A moment hierarchy for spins 1/2 on a polyhedron of 24 triangles and 4 quadrilaterals

All 18 sites have spin s = 1/2. H = Σ J Sᵢ·Sⱼ over 44 bonds:
J = 1 on the path 1–2–…–18, 1–6, 1–7, 2–4, 2–6, 2–7, 2–8, 3–9, 3–11, 4–6, 4–12, 4–13, 5–13, 6–13, 7–13, 7–14, 8–18, 9–11, 9–17, 9–18, 10–17, 11–15, 11–17, 12–15, 14–18, 15–17, 15–18, 16–18
It has 262,144 states and 8 site symmetries. Enclose its ground-state energy E₀.

Bounds are rounded outwards (lower ones down, upper ones up). Gaps and percentages come from the printed bounds.

Luttinger–Tisza. As a matrix, J + diag(μ) ⪰ 0 for μ = 1.41 on {1,5,10,16}, 2.25 on {2,4,7,9,11,13,15,18}, 3.34 on {3,8,12,14} and 2.23 on {6,17}. Then H + ½Σ μSᵢ² is a sum of squares, and E₀ ≥ −½Σ μ s(s+1) = −½(4×1.41×0.75 + 8×2.25×0.75 + 4×3.34×0.75 + 2×2.23×0.75) ≥ −15.5475. With s² instead, unentangled states have ⟨H⟩ ≥ −5.1825.

Or split H into solvable pieces and their symmetry images, and add up the minima. S(A) sums the spins on the sites A:
  0.5 S₃·S(2,4,9,11) ≥ −0.5×(1/2)×(2 + 1) = −0.75; likewise S₈·S(2,7,9,18), S₁₂·S(4,11,13,15) and S₁₄·S(7,13,15,18)
  0.25 S(1,2,6)² ≥ 0.25×(1/2)×(3/2) = 0.1875 [8 images]
  0.25 S(1,2,7)² ≥ 0.25×(1/2)×(3/2) = 0.1875; likewise S(4,5,13)², S(9,10,11)² and S(15,16,18)²
  0.25 S(2,3,4)² ≥ 0.25×(1/2)×(3/2) = 0.1875; likewise S(7,13,14)², S(8,9,18)² and S(11,12,15)²
  0.25 S(2,4,6)² ≥ 0.25×(1/2)×(3/2) = 0.1875; likewise S(6,7,13)², S(9,17,18)² and S(11,15,17)²
  0.25 S(2,7,8)² ≥ 0.25×(1/2)×(3/2) = 0.1875; likewise S(3,9,11)², S(4,12,13)² and S(14,15,18)²
Pairs in several pieces get their full J: 2×0.5 = 1 on 1–2, 1–6, 2–3, 2–4, 2–6, 2–7, 2–8 (and pairs equivalent by symmetry). Subtract the squares' s(s+1) terms, 18×0.75 = 13.5. So E₀ ≥ −4×0.75 + 8×0.1875 + 4×0.1875 + 4×0.1875 + 4×0.1875 + 4×0.1875 − 13.5 = −12. Luttinger–Tisza's optimum would make 0.5 S₃·S(2,4,9,11) ≈ −1.25, below its minimum.

Singlets on 1–6, 2–8, 3–9, 4–5, 7–14, 10–17, 11–15, 12–13, 16–18 give E₀ ≤ −9×0.75 = −6.75.

Matrix-product states of spin 1 keeping 10, 30, 100 and 181 multiplets (2 s) certify E₀ ≤ −8.8421, −8.9473, −8.9532 and −8.9532. From below, minimize ⟨H⟩ over moments that obey ⟨O†O⟩ ≥ 0 for O in a growing span of operators, and two commutator conditions that any ground state meets. Quadratics are Sᵢ·Sⱼ, Sᵢ×Sⱼ and the symmetric traceless tensors SᵢᵃSⱼᵇ. Gaps are relative to the best trial energy, −8.9532:
  the identity and the 18 spins, which is Luttinger–Tisza with the best μ (28 moments, <0.1 s): E₀ ≥ −15.4978, gap 73%
  + quadratics on the 44 bonds (330 moments, 0.2 s): E₀ ≥ −9.8189, gap 9.7%
  + quadratics on 110 pairs within distance 2 (1131 moments, 2 s): E₀ ≥ −9.6079, gap 7.3%
  + quadratics on all 153 pairs (1260 moments, 4 s): E₀ ≥ −9.5029, gap 6.1%
  + ⟨[H, Sᵢ·Sⱼ×Sₖ]⟩ = 0 (1260 moments, 4 s): E₀ ≥ −9.4724, gap 5.8%
  + ⟨[O†, [H, O]]⟩ ≥ 0 (1260 moments, 14 s): E₀ ≥ −9.3835, gap 4.8%
So −0.52131 ≤ E₀/18 ≤ −0.49740. Entanglement gains at least −5.1825 + 8.9532 = 3.7707, and the enclosure's width, 0.4303, is 11% of that.

The quadratics gain 5.9949 in reaching −9.5029. That bound falls to −9.6667 (3% of the gain lost) without Sᵢ·Sⱼ, falls to −9.6342 (2% of the gain lost) without Sᵢ×Sⱼ and falls to −9.5246 (under 1% of the gain lost) without the tensors.

Uncertified mean ⟨Sᵢ·Sⱼ⟩ in the last relaxation (trial state in brackets), for 64 of the 153 pairs:
  distance 1: −0.326 (−0.433) on 8 pairs like 1–2, −0.140 (0.149) on 4 pairs like 1–6, −0.253 (−0.264) on 8 pairs like 2–3, −0.090 (0.033) on 4 pairs like 2–4, −0.190 (−0.278) on 8 pairs like 2–6, 0.127 (0.211) on 4 pairs like 2–7, −0.352 (−0.341) on 8 pairs like 2–8
  distance 2: 0.039 (0.124) on 8 pairs like 1–3
  distance 3: −0.070 (−0.122) on 8 pairs like 1–9
  distance 4: −0.018 (0.080) on 4 pairs like 1–10
The pieces' gap of 34% arises as the trial state's unrounded correlations give 0.5 S₃·S(2,4,9,11) ≈ −0.61 against −0.75, 0.25 S(1,2,6)² ≈ 0.28 against 0.1875, 0.25 S(1,2,7)² ≈ 0.24 against 0.1875, 0.25 S(2,3,4)² ≈ 0.31 against 0.1875, 0.25 S(2,4,6)² ≈ 0.30 against 0.1875 and 0.25 S(2,7,8)² ≈ 0.33 against 0.1875.

With ⟨H⟩ at most the trial energy, quadratics and commutators certify that in any ground state ⟨Sᵢ·Sⱼ⟩, averaged over the 4 pairs like 2–7, is in [−0.208, 0.244], which leaves its sign open. Likewise S(S+1) ≤ 4.4, so the total spin is at most 1.